Casimir bounds for spins 1/2 on a polyhedron of 2 triangles, 5 quadrilaterals, 4 pentagons and 1 hexagon

All 16 sites have spin s = 1/2. H = Σ J Sᵢ·Sⱼ over 26 bonds:
J = 1 on the path 1–2–…–16, 1–4, 1–10, 2–12, 3–15, 5–16, 6–9, 7–14, 8–13, 11–13, 12–15, 14–16
Bound E₀, the lowest of its 65,536 energies, by splitting H into solvable pieces.

Bounds are rounded outwards (lower ones down, upper ones up). Gaps, the slack and its shares come from the printed numbers.

If H is a sum of pieces, E₀ is at least the sum of their lowest eigenvalues. S(A) sums the spins on the sites A, so S(A)² = Σ s(s+1) + 2Σ Sᵢ·Sⱼ. Two such spins of sizes a and b, coupled to c (written a ⊗ b → c), have S(A)·S(B) = [c(c+1) − a(a+1) − b(b+1)]/2. Images are under the 4 symmetries generated by (1 4)(2 3)(5 10)(6 9)(7 8)(11 16)(12 15)(13 14) and (1 6)(2 7)(3 8)(4 9)(5 10)(11 16)(12 14)(13 15).

Minimizing each bond, E₀ ≥ −26×(1/2)×(1/2 + 1) = −19.5. That would need S₁₂·S(2,11,13,15) = −4×0.75 = −3, below its minimum −1.5.

A star is a site with some of its neighbours. A linear program shares the couplings among stars:
  0.5 S₁₂·S(2,11,13,15) ≥ −0.5×(1/2)×(2 + 1) = −0.75; likewise S₁₃·S(8,11,12,14), S₁₄·S(7,13,15,16) and S₁₅·S(3,12,14,16)
  0.5 S₁·S(2,4,10) ≥ −0.5×(1/2)×(3/2 + 1) = −0.625; likewise S₄·S(1,3,5), S₆·S(5,7,9) and S₉·S(6,8,10)
  0.5 S₂·S(1,3,12) ≥ −0.5×(1/2)×(3/2 + 1) = −0.625; likewise S₃·S(2,4,15), S₇·S(6,8,14) and S₈·S(7,9,13)
  0.5 S₅·S(4,6,16) ≥ −0.5×(1/2)×(3/2 + 1) = −0.625; likewise S₁₀·S(1,9,11)
  0.5 S₁₁·S(10,12,13) ≥ −0.5×(1/2)×(3/2 + 1) = −0.625; likewise S₁₆·S(5,14,15)
Pairs in several pieces get their full J: 2×0.5 = 1 on 1–2, 1–4, 1–10, 2–3, 2–12, 5–16, 11–12, 12–13, 12–15 (and pairs equivalent by symmetry). So E₀ ≥ −4×0.75 − 4×0.625 − 4×0.625 − 2×0.625 − 2×0.625 = −10.5. Triangles such as S(11,12,13)² gain nothing. Bicliques such as S(1,3)·S(2,4) gain nothing.

Any state's mean energy bounds E₀ from above. A collinear state with 2, 4, 5, 7, 9, 10, 13, 15 down frustrates 4–5, 9–10, 11–12, 14–16 and gives −22×0.25 + 4×0.25 = −4.5. In a coupled state Sᵢ acts as gᵢS(A) (projection theorem), with g = 1 at first. Joining A to B adds the energy K times the product S(A)·S(B), where K = Σ J gᵢgⱼ over the bonds between them:
  Align S(2,4) to 1: g = 1/2.
  Align S(6,8) to 1: g = 1/2.
  S(6,8) with S₉, 1 ⊗ 1/2 → 1/2: product (0.75 − 2 − 0.75)/2 = −1, K = 2×1×(1/2) = 1, energy −1; g scales by (2 − 1)/0.75 = 4/3 and −1/3.
  S₁₀ with S₁₁, 1/2 ⊗ 1/2 → 0: product (0 − 0.75 − 0.75)/2 = −0.75, K = 1, energy −0.75.
  S(6,8,9) with S₁₄, 1/2 ⊗ 1/2 → 1: product (2 − 0.75 − 0.75)/2 = 0.25, K = 0, energy 0; g scales by 1/2 and 1/2.
  S₅ with S₁₆, 1/2 ⊗ 1/2 → 0: product (0 − 0.75 − 0.75)/2 = −0.75, K = 1, energy −0.75.
  S₁ with S(2,4), 1/2 ⊗ 1 → 1/2: product (0.75 − 0.75 − 2)/2 = −1, K = 2×1×(1/2) = 1, energy −1; g scales by (0.75 − 1)/0.75 = −1/3 and 4/3.
  S(6,8,9,14) with S₇, 1 ⊗ 1/2 → 1/2: product (0.75 − 2 − 0.75)/2 = −1, K = 2×1×(1/3) + 1×(1/2) = 7/6, energy −7/6; g scales by (2 − 1)/0.75 = 4/3 and −1/3.
  S(1,2,4) with S₁₅, 1/2 ⊗ 1/2 → 1: product (2 − 0.75 − 0.75)/2 = 0.25, K = 0, energy 0; g scales by 1/2 and 1/2.
  S(1,2,4,15) with S₃, 1 ⊗ 1/2 → 1/2: product (0.75 − 2 − 0.75)/2 = −1, K = 2×1×(1/3) + 1×(1/2) = 7/6, energy −7/6; g scales by (2 − 1)/0.75 = 4/3 and −1/3.
  S(6,7,8,9,14) with S₁₂, 1/2 ⊗ 1/2 → 1: product (2 − 0.75 − 0.75)/2 = 0.25, K = 0, energy 0; g scales by 1/2 and 1/2.
  S(1,2,3,4,15) with S(6,7,8,9,12,14), 1/2 ⊗ 1 → 1/2: product (0.75 − 0.75 − 2)/2 = −1, K = 1×(4/9)×(1/2) + 1×(1/2)×(2/3) + 1×(1/3)×(2/3) = 7/9, energy −7/9; g scales by (0.75 − 1)/0.75 = −1/3 and 4/3.
  S(1,2,3,4,6,7,8,9,12,14,15) with S₁₃, 1/2 ⊗ 1/2 → 0: product (0 − 0.75 − 0.75)/2 = −0.75, K = 1×(8/27) + 1×(2/3) + 1×(4/9) = 38/27, energy −19/18.
So E₀ ≤ −2×1 − 2×0.75 − 2×7/6 − 7/9 − 19/18 = −23/3, with S = 0.

method | certified E₀ | relative gap to −8.6084
26 bonds | ≥ −19.5000 | 127%
+ 92 stars | ≥ −10.5000 | 22%
+ 2 triangles | ≥ −10.5000 | 22%
+ 5 bicliques | ≥ −10.5000 | 22%
+ mixtures of S(A)², S(B)², S(A)·S(B) on pairs, ≤ 6 connected sites, stars or bicliques (0.4 s) | ≥ −9.8296 | 14%
SDP, ⟨O†O⟩ ≥ 0 for O linear in the spins (37 moments, <0.1 s) | ≥ −15.4555 | 80%
SDP, O quadratic (1465 moments, 4 s) | ≥ −8.8089 | 2.3%
collinear | ≤ −4.5000 | 48%
coupled | ≤ −7.6666 | 11%
matrix-product state (70 multiplets kept, S = 0, 1 s) | ≤ −8.6084 | 0

Uncertified ⟨Sᵢ·Sⱼ⟩, averaged over images, in the matrix-product state (coupled state in brackets): −0.348 (−0.417) on 1–2, −0.495 (−0.500) on 1–4, −0.236 (0.000) on 1–10, −0.476 (−0.333) on 2–3, −0.310 (−0.361) on 2–12, −0.566 (−0.750) on 5–16, −0.115 (0.000) on 11–12, −0.273 (−0.361) on 12–13, −0.474 (−0.333) on 12–15. The last split's slack, −8.6084 + 10.5 = 1.8916, divides among its pieces by how far their means in that state (from unrounded correlations) exceed their minima:
piece | mean | minimum | share with images
0.5 S₁₂·S(2,11,13,15) | −0.586 | −0.75 | 35%
0.5 S₁₁·S(10,12,13) | −0.40 | −0.625 | 24%
0.5 S₁·S(2,4,10) | −0.540 | −0.625 | 18%
0.5 S₂·S(1,3,12) | −0.567 | −0.625 | 12%
0.5 S₅·S(4,6,16) | −0.52 | −0.625 | 11%